Spin-3/2 Ising model on the AlB₂-type lattice, with J₁, J₂, h and D

The infinite AlB₂-type lattice consists of the integer points (x, y, z) with z even and x − y divisible by 3 (type A), or z odd and x − y not divisible by 3 (type B), with metric R² = 2x² + 2xy + 2y² + z². Each site has a doubled spin S = ±1 or ±3, and H = Σ J SᵢSⱼ + Σ D Sᵢ² − Σ h Sᵢ, counting each pair once, with couplings labelled by symmetry class.

class | R² | example | pairs per site
1 | 2 | (1,0,1) to (0,1,1), B–B | 1
2 | 3 | (0,0,0) to (1,0,1), A–B | 4

Bound the ground-state energy per site, E₀, for (J₁, J₂, h, D) = (4, 1, 15, 1), (2, 1, 15, 3) and (3, 2, 2, 3).

With spatial averages M = ⟨S⟩, Q = ⟨S²⟩ and C = ⟨SᵢSⱼ⟩, the energy per site is E = J₁C₁ + 4J₂C₂ − (1/3)hM_A − (2/3)hM_B + (1/3)DQ_A + (2/3)DQ_B. An inequality that holds in every state of a small cluster can be averaged over all the cluster's symmetry images. That makes it a linear constraint on these moments in any configuration, periodic or not. Below, a, b, c, … are the values on a cluster's sites, in order, and brackets give the classes of their pairs. Each step adds a constraint that the last optimum violates, and minimizes E again. The steps were picked from a wider search, with the final certificate known.

For (4, 1, 15, 1), E = −5M_A − 10M_B + (1/3)Q_A + (2/3)Q_B + 4C₁ + 4C₂. Term by term, E ≥ −116 at the moments (M_A, M_B, Q_A, Q_B, C₁, C₂) = (3, 3, 1, 1, −9, −9).
On the site a (1,0,1) [type B], ⟨(a−2)²⟩ = 4 − 4M_B + Q_B ≥ 1, as the sum is odd, so L₁ = 3 − 4M_B + Q_B ≥ 0. It was −8 at the last optimum; now linear programming gives E ≥ −332/3 at (3, 3, 1, 9, −9, −9).
On (0,0,0) [type A], (a−2)² ≥ 1 gives L₂ = 3 − 4M_A + Q_A ≥ 0. It was −8; now E ≥ −108 at (3, 3, 9, 9, −9, −9).
On (1,0,1), (0,1,1) [types BB; in class 1], (a+b−1)² ≥ 1 gives L₃ = −2M_B + Q_B + C₁ ≥ 0. It was −6; now E ≥ −84 at (3, 3, 9, 9, −3, −9).
On (0,0,0), (1,0,1) [types AB; in class 2], (a+b−1)² ≥ 1 gives L₄ = −2M_A − 2M_B + Q_A + Q_B + 2C₂ ≥ 0. It was −12; now E ≥ −66 at (3, 0, 9, 9, −9, −6).
On the sites of L₄, (3a+2b−6)² ≥ 1 gives L₅ = 35 − 36M_A − 24M_B + 9Q_A + 4Q_B + 12C₂ ≥ 0. It was −28; now E ≥ −389/6 at (11/6, 0, 9, 9, −9, −43/6).
On the sites of L₄, −3a − 3b + ab ≥ −9 in all 4² states, so L₆ = 9 − 3M_A − 3M_B + C₂ ≥ 0. It was −11/3; now E ≥ −63 at (0, 0, 9, 9, −9, −9).
On the triangle a (0,0,0), b (1,0,1), c (0,1,1) [types ABB; bc in class 1; ab, ac in 2], (a+b+c−2)² ≥ 1 gives L₇ = 3 − 4M_A − 8M_B + Q_A + 2Q_B + 2C₁ + 4C₂ ≥ 0. It was −24; now E ≥ −42 at (3, 0, 9, 9, −9, 0).
The certificate is E + 42 = L₃ + L₇ + (3 − M_A) + (2/3)(9 − Q_A) + (7/3)(9 − Q_B) + (9 + C₁), in which no term is negative. From above, a search of periodic cells suggests S = −3 where x − y ≡ 1 mod 3; otherwise S = +3 (3-site cell). Per cell SᵢSⱼ sums to −27 over 3 and 0 over 12 pairs, which matches the optimum, so E₀ = −42.
Relative to the ordering energy (a uniformly random configuration’s energy minus this one’s), 5 + 42 = 47, the gap went 157%, 146%, 140%, 89%, 51%, 49%, 45%, 0, and dropping one constraint reopens it to 9.6% (L₃) or 45% (L₇). For general couplings the multipliers are (h − 12J₂)/3 on L₃, J₂ on L₇, (h − 12J₂)/3 on (3 − M_A), (3J₂ − D)/3 on (9 − Q_A), (h − 6J₂ − 2D)/3 on (9 − Q_B) and (3J₁ + 6J₂ − h)/3 on (9 + C₁). Varying D alone, the proof holds for D ≤ 3.

For (2, 1, 15, 3), E = −5M_A − 10M_B + Q_A + 2Q_B + 2C₁ + 4C₂. With L₁ to L₇, E ≥ −10 at (1, 3, 1, 9, −3, 3).
On the sites of L₃, (a+b−3)² ≥ 1 gives L₈ = 4 − 6M_B + Q_B + C₁ ≥ 0. It was −8; now E ≥ −8 at (1/3, 7/3, 1, 9, 1, −1).
On the sites of L₇, (a+b+c−4)² ≥ 1 gives L₉ = 15 − 8M_A − 16M_B + Q_A + 2Q_B + 2C₁ + 4C₂ ≥ 0. It was −8; now E ≥ −6 at (3, 0, 9, 1, −1, 0).
The certificate is E + 6 = (3/4)L₇ + (1/4)L₉. Take S = −3 on type A and S = +3 on type B. Per cell SᵢSⱼ sums to 27 over 3 and −108 over 12 pairs, and the moments are (−3, 3, 9, 9, 9, −9), so E₀ = −6.
Relative to the ordering energy, 15 + 6 = 21, the gap went 19%, 9.5%, 0, and dropping one constraint reopens it to 71% (L₇) or 9.5% (L₉).

For (3, 2, 2, 3), E = −(2/3)M_A − (4/3)M_B + Q_A + 2Q_B + 3C₁ + 8C₂. With L₁ to L₉, E ≥ −78 at (−3, −3, 1, 7, −9, −9).
On the sites of L₄, a² + 3b² + 4ab ≥ 0 in all 4² states, so L₁₀ = Q_A + 3Q_B + 4C₂ ≥ 0. It was −14; now E ≥ −68 at (0, −3, 9, 9, −9, −9).
On the sites of L₇, (3a+2b+2c)² ≥ 1 gives L₁₁ = −1 + 9Q_A + 8Q_B + 8C₁ + 24C₂ ≥ 0. It was −136; now E ≥ −238/9 at (3, −5/3, 9, 9, −9, −10/3).
On the sites of L₇, ab + ac + bc ≥ −9 in all 4³ states, so L₁₂ = 9 + C₁ + 2C₂ ≥ 0. It was −20/3; now E ≥ −62/3 at (1, 0, 9, 5, 3, −6).
The certificate is E + 62/3 = (1/6)L₇ + (1/3)L₁₀ + (1/12)L₁₁ + 2L₁₂ + (1/4)(9 − Q_A). Take S = −3 where x − y ≡ 0 mod 3; S = +3 for 2; otherwise S = +1 (3-site cell). Per cell SᵢSⱼ sums to 9 over 3 and −72 over 12 pairs, and the moments are (−3, 2, 9, 5, 3, −6), so E₀ = −62/3.
Relative to the ordering energy, 15 + 62/3 = 107/3, the gap went 161%, 133%, 16%, 0, and dropping one constraint reopens it to 1.9% (L₇), 2.5% (L₁₀), 8.9% (L₁₁) or 16% (L₁₂).

The searches whose results were kept took 0.2 s.